A two-dimensional acceptor with heavy–light hole mixing

In effective atomic units H = ½p² + 0.25[(p_x² − p_y²)σ_x + 2p_xp_yσ_y] − 0.1σ_z − 1/r, with Pauli matrices σ for the two hole subbands. Enclose E, the lowest level with F_z = L_z + σ_z = 0, in the 2D continuum.

Bounds are rounded outwards (lower ones down, upper ones up), and each ε up to which W ≥ 0 is proved is rounded down. Gaps and percentages come from the printed numbers.

The bands' inverse masses are 0.5 and 1.5. At p = 0 the states σ_z = 1, −1 have energies −0.1 and 0.1, so the lowest edge is E₀ = −0.1. The kinetic energy is ½p·Gp for a 4×4 matrix G, whose symmetric choice has eigenvalues 0, 1 (×2) and 2. The momenta commute, so ½iε_abσ_z can be added to G_ab for free, which makes them 0.5 (×3) and 2.5.

The kinetic energy is at least 0.25p², and the sector's lowest Coulomb level has n = 3/2, so E ≥ −1/(2·0.5·1.5²) − 0.1 ≥ −0.5445. From above, the trial function r e^(−λr) with n, m, spin = 3/2, −1, ↑ has ⟨H⟩ = 0.5λ² − (2/3)λ − 0.1, and λ = 0.67 gives E ≤ −0.3222.

To prove E ≥ ε, show that H − ε has no negative eigenvalue. For a share t of the kinetic energy, write H − ε = [t(p² + λ²)/2 − 1/r] + W. The bracket is diagonal in the Sturmians, which are Coulomb functions with the common exponent λ and ⟨1/r⟩ = 1. Its entries are tλn − 1, with n = radial nodes + |m| + ½, so only the first few are negative. W is a sum of squares ‖Xψ‖². Projecting each Xψ on a few Sturmians can only lower it, and leaves a finite matrix (Bazley–Fox).

Take t = 0.49, λ = 1.4 and ε = −0.5803, so that W = ½p·(G − 0.49)p + diag(0.0001, 0.2001). Drop the last term, which is positive. Let c₁ to c₈ be ψ's coefficients on (n, m, spin) = (3/2, 1, ↓), (3/2, −1, ↑), (5/2, 1, ↓), (5/2, −1, ↑), (7/2, 1, ↓), (7/2, −1, ↑), (9/2, 1, ↓), (9/2, −1, ↑). The bracket is nonnegative on all others, and on these it gives
  0.029c₁² + 0.029c₂² + 0.715c₃² + 0.715c₄² + 1.401c₅² + 1.401c₆² + 2.087c₇² + 2.087c₈².
Projected on n ≤ 7/2, the term in p·(G − t)p adds
  0.5352(c₁ + 0.9810c₂ + 0.5758c₃ + 0.5664c₄ − 0.003738c₅ − 0.002068c₇)²
  + 0.02011(c₂ + 0.03944c₃ + 0.5372c₄ + 0.09760c₅ − 0.09949c₆ + 0.05400c₇ − 0.05504c₈)²
  + 0.7121(c₃ + 0.9831c₄ + 0.7024c₅ + 0.6952c₆ − 0.003652c₇ + 6.129e-5 c₈)²
  + 0.02393(c₄ + (12√2/121)c₅ + 0.5645c₆ + 0.1086c₇ − 0.1104c₈)²
  + 0.8861(c₅ + 0.9882c₆ + (√15/5)c₇ + 0.7654c₈)²
  + 0.02088(c₆ + (√15/5)c₈)²
  + 0.3535(c₇ + (100/101)c₈)²
  + 0.006965(c₈)².
The sum has the diagonal 0.564, 0.564, 1.60, 1.60, 2.64, 2.64, 2.97, 2.97. Eliminating c₈ down to c₁ gives the pivots 2.97, 2.71, 2.40, 1.99, 1.46, 1.09, 0.479, 0.075. With no negative pivots, E ≥ −0.5803.

Now every square is projected on n ≤ N + 1. The upper bound is Rayleigh–Ritz's on n ≤ N, with its own λ, and both are checked in interval arithmetic.
N | functions | λ | t | lower | upper | gap/binding | seconds, given λ
3/2 | 2 | 1.2 | 0.499 | −0.46398 | −0.4558 | 0.022 | 0.08
5/2 | 4 | 1.2 | 0.499 | −0.463815 | −0.46322 | 0.0016 | 0.08
7/2 | 6 | 1.2 | 0.499 | −0.463777 | −0.463728 | 1.3e-4 | 0.08
11/2 | 10 | 1.2 | 0.499 | −0.4637636 | −0.46375844 | 1.4e-5 | 0.09
15/2 | 14 | 1.2 | 0.499 | −0.4637606 | −0.46375864 | 5.4e-6 | 0.08
21/2 | 20 | 1.2 | 0.499 | −0.46375926 | −0.46375864 | 1.7e-6 | 0.09
29/2 | 28 | 1.2 | 0.499 | −0.46375885 | −0.46375864 | 5.8e-7 | 0.1
The binding energy obeys 0.36375864 ≤ E₀ − E ≤ 0.36375885, and relative gaps use its lower end. The earlier lower bounds fall short of the best upper one by 22% (heaviest mass) and 32% (the worked projection).

At N = 11/2 and λ = 1.2, a small t leaves more Sturmians with tλn < 1, and a large t makes W ≥ 0 fail sooner:
t | 1/(tλ) | W ≥ 0 is proved up to ε = | lower
0.05 | 16.7 | −0.1360 | none found
0.1 | 8.33 | −0.1720 | −0.4685
0.3 | 2.78 | −0.3160 | −0.4651
0.49 | 1.70 | −0.4528 | −0.463808
0.499 | 1.67 | −0.4593 | −0.4637636

The best Ritz function's moments (uncertified), with the first trial's in brackets, are ⟨1/r⟩ ≈ 0.853 (0.447), ⟨r⟩ ≈ 1.59 (2.99), ⟨p²⟩ ≈ 1.65 (0.449) and ⟨σ_z⟩ ≈ 0.375 (1.00).

Other levels, bounded the same way:
sector | level | lower | upper | level − E ≥ | ≤
F_z = 1 | 1 | −2.61409 | −2.61376 | −2.15034 | −2.15000
F_z = 2 | 1 | −0.37531 | −0.37530 | 0.08844 | 0.08846
F_z = −1 | 1 | −2.44295 | −2.44262 | −1.97920 | −1.97886

Varying the coefficient of −σ_z:
coefficient of −σ_z | E₀ | binding at least | at most
0 | 0 | 0.44444 | 0.44445
0.05 | −0.05 | 0.39938 | 0.39940
0.1 | −0.1 | 0.36375 | 0.36376
0.2 | −0.2 | 0.31565 | 0.31567
0.4 | −0.4 | 0.27191 | 0.27193